Density-matrix conditions for a wheel with 8 spokes in the Hubbard model

The nine sites have one orbital each, and the 16 bonds are 1–2–…–9, 1–8, 1–9, 2–9, 3–9, 4–9, 5–9, 6–9 and 7–9. The Hamiltonian is H = −t Σ hᵢⱼ + U Σ nᵢ↑nᵢ↓, where hᵢⱼ = Σσ (c†ᵢσ cⱼσ + h.c.) hops along a bond. Here t = 1 and U = 2, so energies are in units of t.

We bound E₀, the lowest energy of this finite lattice model with seven electrons and any spin, by minimizing ⟨H⟩ under conditions that every two-electron density matrix obeys. The dual solutions are verified in interval arithmetic.

Bounds are rounded outwards (lower ones down, upper ones up). Gaps, gains and their percentages come from the printed numbers.

The one-electron levels are −4, −1.414 (twice), 0 (twice), 1.414 (twice) and 2 (twice), so seven free electrons leave an open shell, with one in the two orbitals at 0. The best determinant found gives E₀ ≤ −11.052 and a Lanczos vector of spin 1/2 over 10,584 determinants gives E₀ ≤ −11.412, a correlation energy of 0.360.

Averaged over spin rotations and the 16 permutations of the sites that preserve H, the one- and two-electron density matrices have 153 distinct entries, which fix ⟨H⟩ and are tied by ⟨Σnᵢ⟩ = 7 and ⟨c†c(Σnᵢ − 7)⟩ = 0. Condition D asks for ⟨A†A⟩ ≥ 0 for every combination A of products cc, which gives blocks of 45 singlet and 36 triplet pairs. Alone, it lets all 21 electron pairs take the ground state of two electrons with the one-body terms divided by 6. That energy is at least −1.1892 for a singlet and −0.9024 for a triplet, so E₀ ≥ 21×(−1.1892) = −24.9732. This puts 6.68 electrons in one orbital.

Q does the same for c†c†, and G for c†c less a constant, with 81 charge and 81 spin operators. T1 and T2 ask for ⟨A†A + AA†⟩ ≥ 0 with A made of ccc or of c†cc, in which three-electron terms cancel; T2 has 729 spin-½ and 324 spin-3/2 operators. Symmetry splits the blocks further.

conditions | largest block | seconds | E₀ ≥ | gap/correlation energy
DQ | 15 | 0.1 | −12.375 | 268%
DG | 21 | 0.3 | −11.692 | 78%
DQG | 21 | 0.2 | −11.672 | 72%
DQG + T1 | 60 | 0.7 | −11.566 | 43%
DQG + T2 terms within a bond | 27 | 0.4 | −11.672 | 72%
DQG + T2 terms on any two sites | 57 | 0.5 | −11.671 | 72%
DQG + T1 + T2 | 183 | 9.8 | −11.501 | 25%
DQG at Sᶻ = ½, without the spin average | 41 | 1.5 | −11.563 | 42%

The optima found violate the missing conditions by these lowest eigenvalues, for A with a unit vector of coefficients over distinct products of spin orbitals.

optimum | Q (singlet, triplet) | G (charge, spin) | T1 (spin ½, 3/2) | T2 (spin ½, 3/2)
D | −2.4, −2.4 | −1.3, −17 | −2.4, −2.4 | −17, −17
DQ | imposed | −0.13, −0.20 | −0.055, −0.026 | −0.21, −0.21
DG | −0.030, ≥ 0 | imposed | −0.033, −0.019 | −0.048, −0.016
DQG | imposed | imposed | −0.023, −0.012 | −0.024, −0.012
DQG + T1 | imposed | imposed | imposed | −0.0070, −0.0056

A most violated T2 operator at the DQG optimum has 1%, 47% and 52% of its weight on one, two and three sites. Of the 0.171 that T1 and T2 gain together, T1 alone brings 62% and T2 within bonds 0%. Taking one block out of DQG lowers its unrounded bound by 0.245 for G's spin block, 0.153 for D's singlets, 0.041 for G's charge block, 0.020 for Q's singlets and 0.017 for D's triplets, and by under 0.001 for Q's triplets. Some of the uncertified optimal moments compare with the symmetry-averaged trial state's as follows.

moment | DQ | DQG | all five | trial state
⟨n₁⟩ | 0.788 | 0.789 | 0.790 | 0.790
⟨n₉⟩ | 0.697 | 0.686 | 0.681 | 0.679
⟨n₁↑n₁↓⟩ | 0.037 | 0.079 | 0.094 | 0.103
⟨n₉↑n₉↓⟩ | 0.026 | 0.075 | 0.089 | 0.097
⟨h₁₂⟩ | 0.985 | 0.982 | 0.990 | 0.996
⟨h₁₉⟩ | 0.643 | 0.654 | 0.658 | 0.661
⟨S₁·S₂⟩ | −0.245 | −0.156 | −0.143 | −0.136
⟨S₁·S₉⟩ | −0.095 | −0.054 | −0.051 | −0.047
natural occupation 3 | 1.949 | 1.924 | 1.935 | 1.941
natural occupation 4 | 0.477 | 0.517 | 0.514 | 0.518
natural occupation 5 | 0.477 | 0.517 | 0.514 | 0.518

As the electron number N varies, the first three rungs give these lower bounds.

N | best determinant | trial spin | E₀ ≤ | DQ | DG | DQG | last gap/correlation energy
3 | −8.929 | 1/2 | −8.999 | −9.100 | −9.020 | −9.020 | 30%
4 | −10.170 | 1 | −10.264 | −10.455 | −10.306 | −10.303 | 41%
5 | −10.929 | 1/2 | −11.150 | −11.579 | −11.315 | −11.245 | 43%
6 | −11.656 | 0 | −11.987 | −12.584 | −12.078 | −12.063 | 23%
7 | −11.052 | 1/2 | −11.412 | −12.375 | −11.692 | −11.672 | 72%
8 | −10.494 | 0 | −10.881 | −11.861 | −11.114 | −11.097 | 56%
9 | −9.227 | 1/2 | −9.645 | −10.847 | −10.118 | −10.004 | 86%